Squares of differential operators for a quartic dispersion

(a) On the line, with p = −i d/dx, let H = p⁴ + 2p² + x⁴ − (1/2)x². Enclose E₀, the infimum of ⟨H⟩.
(b) As in (a), with H = p⁴ + 3p² + x⁴ − (1/2)x².
(c) As in (a), with H = p⁴ + 6p² + x⁴ − (1/2)x².

Bounds are rounded outwards (lower ones down, upper ones up). Gaps and percentages come from the rounded numbers as printed.

(a) H is real, so take ψ real. Products are reduced by parts: ∫fψψ′ = −½∫f′ψ², ∫fψ′ψ″ = −½∫f′ψ′² and ∫fψψ″ = ∫(½f″ψ² − fψ′²).

The squares
  ‖ψ″ + (1/5)ψ‖² = ⟨p⁴ − (2/5)p² + 1/25⟩
  ‖x²ψ − (4/5)ψ‖² = ⟨x⁴ − (8/5)x² + 16/25⟩
  (12/5)‖ψ′ + (2/3)xψ‖² = ⟨(12/5)p² + (16/15)x² − 8/5⟩
  (1/30)‖xψ‖² = ⟨(1/30)x²⟩
add up to ⟨H − 23/25⟩, so E₀ ≥ 23/25 = 0.92.

Mixing xψ′ into the squares does better:
  ‖ψ″ + x²ψ + (7/5)xψ′ + (9/20)ψ‖² = ⟨p⁴ − (1/25)px²p − (23/10)p² + x⁴ − (33/10)x² + 629/400⟩
  (1/25)‖xψ′ + (1/2)ψ‖² = ⟨(1/25)px²p − 1/100⟩
  (43/10)‖ψ′ + (69/86)xψ‖² = ⟨(43/10)p² + (4761/1720)x² − 69/20⟩
  (11/344)‖xψ‖² = ⟨(11/344)x²⟩
These add up to ⟨H − 151/80⟩, so E₀ ≥ 151/80 > 1.887.

The state e^(−3x²/8) has ⟨p⁴⟩ = 27/64, ⟨p²⟩ = 3/8, ⟨x⁴⟩ = 4/3 and ⟨x²⟩ = 2/3, so E₀ ≤ 27/64 + 3/4 + 4/3 − 1/3 = 139/64 < 2.172.

The state (1 + x²/3)e^(−2x²/3) has ⟨p⁴⟩ = 140/249, ⟨p²⟩ = 110/249, ⟨x⁴⟩ = 4833/5312 and ⟨x²⟩ = 381/664, so E₀ ≤ 140/249 + 220/249 + 4833/5312 − 381/1328 = 10989/5312 < 2.069.

So 1.887 ≤ E₀ ≤ 2.069, a gap of 8.7% of the height above the least value of H's Weyl symbol (2.09). Numerically (uncertified) E₀ ≈ 2.0272. On the same scale the lower bounds 0.920 and 1.887 miss it by 53% and 6.7%, and the upper bounds 2.172 and 2.069 by 6.9% and 2.0%.

(b) The squares
  ‖ψ″ + (1/3)ψ‖² = ⟨p⁴ − (2/3)p² + 1/9⟩
  ‖x²ψ − ψ‖² = ⟨x⁴ − 2x² + 1⟩
  (11/3)‖ψ′ + (7/11)xψ‖² = ⟨(11/3)p² + (49/33)x² − 7/3⟩
  (1/66)‖xψ‖² = ⟨(1/66)x²⟩
add up to ⟨H − 11/9⟩, so E₀ ≥ 11/9 > 1.222.

Mixing xψ′ into the squares does better:
  ‖ψ″ + x²ψ + (7/5)xψ′ + (2/5)ψ‖² = ⟨p⁴ − (1/25)px²p − (11/5)p² + x⁴ − (17/5)x² + 8/5⟩
  (1/25)‖xψ′ + ψ‖² = ⟨(1/25)px²p⟩
  (26/5)‖ψ′ + (97/130)xψ‖² = ⟨(26/5)p² + (9409/3250)x² − 97/25⟩
  (8/1625)‖xψ‖² = ⟨(8/1625)x²⟩
These add up to ⟨H − 57/25⟩, so E₀ ≥ 57/25 = 2.28.

The state e^(−3x²/8) has ⟨p⁴⟩ = 27/64, ⟨p²⟩ = 3/8, ⟨x⁴⟩ = 4/3 and ⟨x²⟩ = 2/3, so E₀ ≤ 27/64 + 9/8 + 4/3 − 1/3 = 163/64 < 2.547.

The state (1 + x²/3)e^(−7x²/12) has ⟨p⁴⟩ = 637/1584, ⟨p²⟩ = 49/132, ⟨x⁴⟩ = 9/7 and ⟨x²⟩ = 53/77, so E₀ ≤ 637/1584 + 49/44 + 9/7 − 53/154 = 2477/1008 < 2.458.

So 2.280 ≤ E₀ ≤ 2.458, a gap of 7.1% of the height above the least value of H's Weyl symbol (2.49). Numerically (uncertified) E₀ ≈ 2.4283. On the same scale the lower bounds 1.222 and 2.280 miss it by 48% and 6.0%, and the upper bounds 2.547 and 2.458 by 4.8% and 1.2%.

(c) The squares
  ‖ψ″‖² = ⟨p⁴⟩
  ‖x²ψ − ψ‖² = ⟨x⁴ − 2x² + 1⟩
  6‖ψ′ + (1/2)xψ‖² = ⟨6p² + (3/2)x² − 3⟩
add up to ⟨H − 2⟩, so E₀ ≥ 2.

Mixing xψ′ into the squares does better:
  ‖ψ″ + x²ψ + (7/5)xψ′ + (1/4)ψ‖² = ⟨p⁴ − (1/25)px²p − (19/10)p² + x⁴ − (37/10)x² + 137/80⟩
  (1/25)‖xψ′ + (5/4)ψ‖² = ⟨(1/25)px²p + 1/80⟩
  (79/10)‖ψ′ + (50/79)xψ‖² = ⟨(79/10)p² + (250/79)x² − 5⟩
  (14/395)‖xψ‖² = ⟨(14/395)x²⟩
These add up to ⟨H − 131/40⟩, so E₀ ≥ 131/40 = 3.275.

The state e^(−x²/3) has ⟨p⁴⟩ = 1/3, ⟨p²⟩ = 1/3, ⟨x⁴⟩ = 27/16 and ⟨x²⟩ = 3/4, so E₀ ≤ 1/3 + 2 + 27/16 − 3/8 = 175/48 < 3.646.

The state (1 + x²/4)e^(−x²/2) has ⟨p⁴⟩ = 105/332, ⟨p²⟩ = 55/166, ⟨x⁴⟩ = 537/332 and ⟨x²⟩ = 127/166, so E₀ ≤ 105/332 + 165/83 + 537/332 − 127/332 = 1175/332 < 3.540.

So 3.275 ≤ E₀ ≤ 3.540, a gap of 7.4% of the height above the least value of H's Weyl symbol (3.58). Numerically (uncertified) E₀ ≈ 3.5162. On the same scale the lower bounds 2.000 and 3.275 miss it by 42% and 6.7%, and the upper bounds 3.646 and 3.540 by 3.6% and 0.66%.